The order of 3 forms of C₄H₆BN, by two-sided energy bounds

A. 1,2-Azaborine, C₄H₆BN, is the planar ring NH–BH–CH–CH–CH–CH, numbered 1 to 6 in that order. The ring atoms lie on a circle in the yz plane, with z pointing from its centre to N1 and numbers increasing from +z towards +y, and outside bonds are radial. It has N1–B2 = 1.44, B2–C3 = 1.52, C3–C4 = 1.38, C4–C5 = 1.42, C5–C6 = 1.37, C6–N1 = 1.36, N–H = 1.01, B–H = 1.19 and C–H = 1.09 Å. Its state is the lowest ¹A′ in Cs, from π₁² π₂² π₃².
B. 1,3-Azaborine, C₄H₆BN, is the planar ring NH–CH–BH–CH–CH–CH, numbered 1 to 6 in that order. The ring atoms lie on a circle in the yz plane, with z pointing from its centre to N1 and numbers increasing from +z towards +y, and outside bonds are radial. It has N1–C2 = 1.35, C2–B3 = 1.51, B3–C4 = 1.52, C4–C5 = 1.40, C5–C6 = 1.40, C6–N1 = 1.35, N–H = 1.01, C–H = 1.09 and B–H = 1.19 Å. Its state is the lowest ¹A′ in Cs, from π₁² π₂² π₃².
C. 1,4-Azaborine, C₄H₆BN, is the planar ring NH–CH–CH–BH–CH–CH, numbered 1 to 6 in that order. The ring atoms lie on a circle in the yz plane, with z pointing from its centre to N1 and numbers increasing from +z towards +y, and outside bonds are radial. Its bonds, and their symmetric copies, are N1–C2 = 1.36, C2–C3 = 1.37, C3–B4 = 1.53, N–H = 1.01, C–H = 1.09 and B–H = 1.19 Å. Its state is the lowest ¹A₁ in C₂v, from π₁² π₂² π₃².

At each geometry Ĥ is the Coulomb Hamiltonian of 6 π electrons (36 more are frozen) in 6 orbitals: the highest occupied π orbitals of restricted Hartree–Fock in cc-pVDZ, and the virtual combinations that complete the STO-3G π space by largest overlap. Its rounded integrals define a finite-basis problem, not the continuum one. Bound the energy differences, in mEh, from k Lanczos steps on each Hartree–Fock (HF) determinant. Bounds are rounded outwards. Widths are taken from the printed bounds; other table entries, intermediate steps and diagnostics use unrounded values.

As exceptions, Ritz differences, bounds on differences and percentages based on them come from bounds that are already rounded. The percentage after “at least” is rounded down.

Count each spectrum from its own HF energy (−234.153 Eh for A), so that the first Lanczos element is a₁ = 0. Later diagonal elements are a_k, and off-diagonal ones b_k. β is the second level rounded down, proved by an untimed Cholesky factorization of the whole matrix with its lowest state lifted. Percentages are the largest uncertified weights of excitations.
form | HF energy | states | second level | β | largest part of b₁² | b₁ | a₂ | b₂
A | 0 | 175 | 57% π₃ → π₄ | 216 | 12% π₂ π₃ → π₄ π₅ | 207.31 | 875.83 | 365.27
B | 61.49811 | 175 | 44% π₃ → π₄ | 200 | 14% π₃² → π₄² | 215.86 | 843.99 | 350.19
C | 36.33556 | 95 | 73% π₃ → π₄ | 240 | 15% π₂² → π₅² | 203.47 | 879.44 | 338.99

The lowest Ritz value U is an upper bound, and Temple's U − σ²/(β − U) a lower one. Lehmann's, the best from the same moments, is the lowest level after adding the diagonal element that makes β an eigenvalue. Take k = 2. For A, U = 875.83/2 − √(875.83²/4 + 207.31²) ≈ −46.59, with the residual σ = 365.27×46.59/√(207.31² + 46.59²) = 80.09, so Temple gives −46.59 − 80.09²/262.59 ≈ −71.1. Lehmann's extra element is 216 + 365.27²/(875.83 − 216 + 207.31²/216) = 371.4, which gives −67.3. For C, U = 879.44/2 − √(879.44²/4 + 203.47²) ≈ −44.79, with the residual σ = 338.99×44.79/√(203.47² + 44.79²) = 72.88, so Temple gives −44.79 − 72.88²/284.79 ≈ −63.5. Lehmann's extra element is 240 + 338.99²/(879.44 − 240 + 203.47²/240) = 381.5, which gives −60.9.

To enclose the difference between C and A (uncertified, 40.59), start from that of the HF energies, add a bound on the first one's correlation energy, and subtract the opposite bound on the second's. The correlation energies shown use Lehmann's bound:
k | ms | correlation, A | correlation, C | Ritz difference (no bound) | Temple | Lehmann | width/difference
1 | 0.3 | [−199.0, 0] | [−172.5, 0] | 36.3 | [−136.2, 235.4] | [−136.2, 235.4] | 9.2
2 | 0.4 | [−67.3, −46.5] | [−60.9, −44.7] | 38.1 | [19.3, 62.8] | [21.9, 59.0] | 0.91
3 | 0.6 | [−55.6, −51.6] | [−50.0, −48.3] | 39.64 | [37.6, 45.0] | [37.9, 43.7] | 0.14
4 | 0.7 | [−53.7, −52.6] | [−49.04, −48.66] | 40.28 | [39.75, 41.88] | [39.89, 41.38] | 0.037
6 | 0.9 | [−53.083, −52.992] | [−48.795, −48.770] | 40.56 | [40.514, 40.718] | [40.532, 40.649] | 0.0029

Against the uncertified −53.04 and −48.782, the printed upper bounds at k = 4 are off by 0.44 and 0.122, which cancel to 0.318 in their difference. In the enclosure they add, along with Lehmann's 0.66 and 0.258, to 1.48 before its own rounding. The first row to prove that C lies above A is k = 2. Correlation within this space raises the difference by at least 11%.

form | largest weights (uncertified) | correlation, k = 6 | above A | kJ/mol | CCSD(T), kJ/mol
A | 93% RHF | [−53.083, −52.992] | 0 | 0 | 0
B | 93% RHF and 1.7% π₃² → π₄² | [−58.103, −58.034] | [56.387, 56.548] | [148.04, 148.47] | 129.8
C | 94% RHF | [−48.795, −48.770] | [40.532, 40.649] | [106.41, 106.73] | 98.6

The last column, uncertified, correlates the valence electrons in all of cc-pVDZ. It puts C 7.5% below the middle of its interval, an effect of the small space that the bounds do not cover.